Tangent bounds for a 3D quantum dot with 7 electrons (6 up, 1 down) at coupling 1

In the 3D continuum and in oscillator units, 7 electrons (6 up, 1 down) have H = Σ (pᵢ² + rᵢ²)/2 + Σ 1/rᵢⱼ, with 21 pairs. Bound the lowest energy E.

Final and intermediate bounds are rounded outwards (lower ones down, upper ones up), with their coefficients rounded in the safe direction. Gaps come from the printed bounds.

1. No repulsion. The shells hold 1, 3, 2 up and 1 down, with seven quanta in all, so E ≥ 7 + 21/2 = 17.5.

2. One tangent. 1/r is convex in r², so 1/r ≥ 3/(2d) − r²/(2d³) for any d > 0, which leaves a solvable oscillator. The sum of rᵢⱼ² is the particle number times the sum of squared distances from the centre of mass, so only the relative modes soften, to a frequency Ω. Here Ω² = 1 − 7/d³ and the constant is 31.5/d. Filling shells, the relative modes give at least 16Ω. At and near the optimized d:
d = 2.4: Ω = √(1 − 7/2.4³) ≥ 0.7025 and E ≥ 3/2 + 16·0.7025 + 31.5/2.4 = 25.865
d = 2.6: Ω = √(1 − 7/2.6³) ≥ 0.7757 and E ≥ 3/2 + 16·0.7757 + 31.5/2.6 ≥ 26.026
d = 3.3: Ω = √(1 − 7/3.3³) ≥ 0.8973 and E ≥ 3/2 + 16·0.8973 + 31.5/3.3 ≥ 25.402

3. A tangent for each kind of pair. Take d = 2.4 for the six ↑↓ pairs and 2.7 for the 15 ↑↑ pairs.
The ↑ and ↓ clouds oscillate against each other at √(1 − 7/2.4³) ≥ 0.7025.
Within ↑ there are at least 29/2 quanta with zero-point motion, at √(1 − 6/2.7³ − 1/2.4³) ≥ 0.7891.
E ≥ 3/2 + (3/2)·0.7025 + (29/2)·0.7891 + 9/2.4 + 22.5/2.7 ≥ 26.079.

4. Onsager's smearing. Smear each electron over a ball of radius 0.52R, which can only lower the repulsion, and add an opposite ball of charge 7 and radius R at their centre of mass. The field's energy is positive, a ball's own is 0.6Q²/radius, and the big one's potential at a distance s is at least 7(3R² − s²)/(2R³). So Σ 1/rᵢⱼ ≥ C/R − Σ rᵢⱼ²/(2R³), with C = 1.5·7² − 0.3·7²·0.52² − 0.6·7² − 0.6·7/0.52 ≥ 32.04, where step 2 had 31.5.
R = 2.6: Ω = √(1 − 7/2.6³) ≥ 0.7757 and E ≥ 3/2 + 16·0.7757 + 32.04/2.6 ≥ 26.234

5. A determinant. Fill the unit oscillator's orbitals, labelled by Cartesian quanta: (0,0,0) (1,0,0) (0,1,0) (0,0,1) (1,1,0) (1,0,1) for spin up; (0,0,0) for spin down. The pair distribution follows from the form factors ⟨a|e^(ik·r)|b⟩, quoted without e^(−x/2), where x = k²/2. Each mode contributes the Laguerre polynomial Lₙ(y) on the diagonal, and the squared modulus (m!/n!)y^(n−m)[Lₘ^(n−m)(y)]² between m < n quanta, with y half the square of that component of k.
Averaged over directions, the square of the diagonal form factors' sum is 49 − 98x/3 + 7.4x² − 68x³/105 + 8x⁴/315.
Exchange removes the sum of all squared moduli, 6 + 5x²/3 + 8x⁴/315 (spin up) and 1 (spin down).
Halving the rest, Σ⟨e^(ik·rᵢⱼ)⟩ = (21 − 49x/3 + 43x²/15 − 34x³/105)e^(−x). By Fourier transformation, xʲe^(−x) adds to ⟨rˢ⟩ the Gaussian's value times (−s/2)(1 − s/2)…(j − 1 − s/2).
In Σ⟨1/rᵢⱼ⟩ the powers of x count as 1, 1/2, 3/4, 15/8 times √(2/π), which gives (21 − 49/6 + 2.15 − 17/28)·√(2/π) ≤ 11.471.
No particle can lose a quantum, so the centre of mass is in its ground state, and the relative motion has the oscillator energy 7 + 9 = 16, half of it kinetic.

6. The upper bound. Stretching only the relative coordinates by t gives ⟨H⟩ ≤ 3/2 + 8/t² + 8t² + 11.471/t. At t = 1.16, E ≤ 28.099.

Result: 26.234 ≤ E ≤ 28.099. Relative to the trial energy's rise above step 1, 10.599, the gaps are 19.6% (one tangent), 19.1% (tangents by spin) and 17.6% (Onsager). The trial state's pairs have an rms distance of 1.16·√(7·16/21) ≈ 2.68 and a mean 1/r of 0.471, where step 2's tangent at d = 2.6 credits them with 0.373.

The smearing and the same determinant at other couplings, with gaps relative to the upper bound's rise above 35/2:
Coupling 0.2: 19.3391 ≤ 3/2 + 16·√(1 − 1.4/2.36³) + 6.408/2.36 ≤ E ≤ 3/2 + 8(1.035² + 1/1.035²) + 2.2942/1.035 ≤ 19.7546, a gap of 18.4%
Coupling 0.6: 22.871 ≤ 3/2 + 16·√(1 − 4.2/2.5³) + 19.224/2.5 ≤ E ≤ 3/2 + 8(1.1² + 1/1.1²) + 6.8826/1.1 ≤ 24.049, a gap of 18.0%
Coupling 1.5: 30.235 ≤ 3/2 + 16·√(1 − 10.5/2.74³) + 48.06/2.74 ≤ E ≤ 3/2 + 8(1.24² + 1/1.24²) + 17.2065/1.24 ≤ 32.880, a gap of 17.2%
Coupling 2.5: 37.690 ≤ 3/2 + 16·√(1 − 17.5/3³) + 80.1/3 ≤ E ≤ 3/2 + 8(1.36² + 1/1.36²) + 28.6775/1.36 ≤ 41.709, a gap of 16.6%
Coupling 5: 54.12 ≤ 3/2 + 16·√(1 − 35/3.5³) + 160.2/3.5 ≤ E ≤ 3/2 + 8(1.6² + 1/1.6²) + 57.355/1.6 ≤ 60.96, a gap of 15.7%

Second case. 7 electrons (6 up, 1 down) have H = Σ (pᵢ² + rᵢ²)/2 + Σ 8/rᵢⱼ, with 21 pairs.

1. No repulsion. As in the last case.

2. One tangent. Here Ω² = 1 − 56/d³ and the constant is 252/d. Filling shells, the relative modes give at least 16Ω. At and near the optimized d:
d = 4: Ω = √(1 − 56/4³) ≥ 0.3535 and E ≥ 3/2 + 16·0.3535 + 252/4 ≥ 70.15
d = 5: Ω = √(1 − 56/5³) ≥ 0.7429 and E ≥ 3/2 + 16·0.7429 + 252/5 ≥ 63.78

3. A tangent for each kind of pair. Take d = 3.9 for the six ↑↓ pairs and 4 for the 15 ↑↑ pairs.
The ↑ and ↓ clouds oscillate against each other at √(1 − 56/3.9³) ≥ 0.2365.
Within ↑ there are at least 29/2 quanta with zero-point motion, at √(1 − 48/4³ − 8/3.9³) ≥ 0.3393.
E ≥ 3/2 + (3/2)·0.2365 + (29/2)·0.3393 + 72/3.9 + 180/4 ≥ 70.23.

4. Onsager's smearing. Smear each electron over a ball of radius 0.52R, which can only lower the repulsion, and add an opposite ball of charge 7 and radius R at their centre of mass. The field's energy is positive, a ball's own is 0.6Q²/radius, and the big one's potential at a distance s is at least 7(3R² − s²)/(2R³). So Σ 1/rᵢⱼ ≥ C/R − Σ rᵢⱼ²/(2R³), with C = 1.5·7² − 0.3·7²·0.52² − 0.6·7² − 0.6·7/0.52 ≥ 32.04, where step 2 had 31.5.
R = 4: Ω = √(1 − 56/4³) ≥ 0.3535 and E ≥ 3/2 + 16·0.3535 + 256.32/4 ≥ 71.23

5. A determinant. As in the last case.

6. The upper bound. Stretching only the relative coordinates by t gives ⟨H⟩ ≤ 3/2 + 8/t² + 8t² + 91.768/t. At t = 1.84, E ≤ 80.83.

Result: 71.23 ≤ E ≤ 80.83. Relative to the trial energy's rise above step 1, 63.33, the gaps are 16.9% (one tangent), 16.7% (tangents by spin) and 15.2% (Onsager). The trial state's pairs have an rms distance of 1.84·√(7·16/21) ≈ 4.25 and a mean 1/r of 0.297, where step 2's tangent at d = 4 credits them with 0.234.

The smearing and the same determinant at other couplings, with gaps relative to the upper bound's rise above 35/2:
Coupling 1.6: 31.011 ≤ 3/2 + 16·√(1 − 11.2/2.77³) + 51.264/2.77 ≤ E ≤ 3/2 + 8(1.25² + 1/1.25²) + 18.3536/1.25 ≤ 33.803, a gap of 17.1%
Coupling 4.8: 52.90 ≤ 3/2 + 16·√(1 − 33.6/3.46³) + 153.792/3.46 ≤ E ≤ 3/2 + 8(1.6² + 1/1.6²) + 55.0608/1.6 ≤ 59.52, a gap of 15.8%
Coupling 12: 91.41 ≤ 3/2 + 16·√(1 − 84/4.5³) + 384.48/4.5 ≤ E ≤ 3/2 + 8(2.1² + 1/2.1²) + 137.652/2.1 ≤ 104.15, a gap of 14.7%
Coupling 20: 126.44 ≤ 3/2 + 16·√(1 − 140/5.26³) + 640.8/5.26 ≤ E ≤ 3/2 + 8(2.45² + 1/2.45²) + 229.42/2.45 ≤ 144.50, a gap of 14.2%
Coupling 40: 198.36 ≤ 3/2 + 16·√(1 − 280/6.57³) + 1281.6/6.57 ≤ E ≤ 3/2 + 8(3.1² + 1/3.1²) + 458.84/3.1 ≤ 227.23, a gap of 13.8%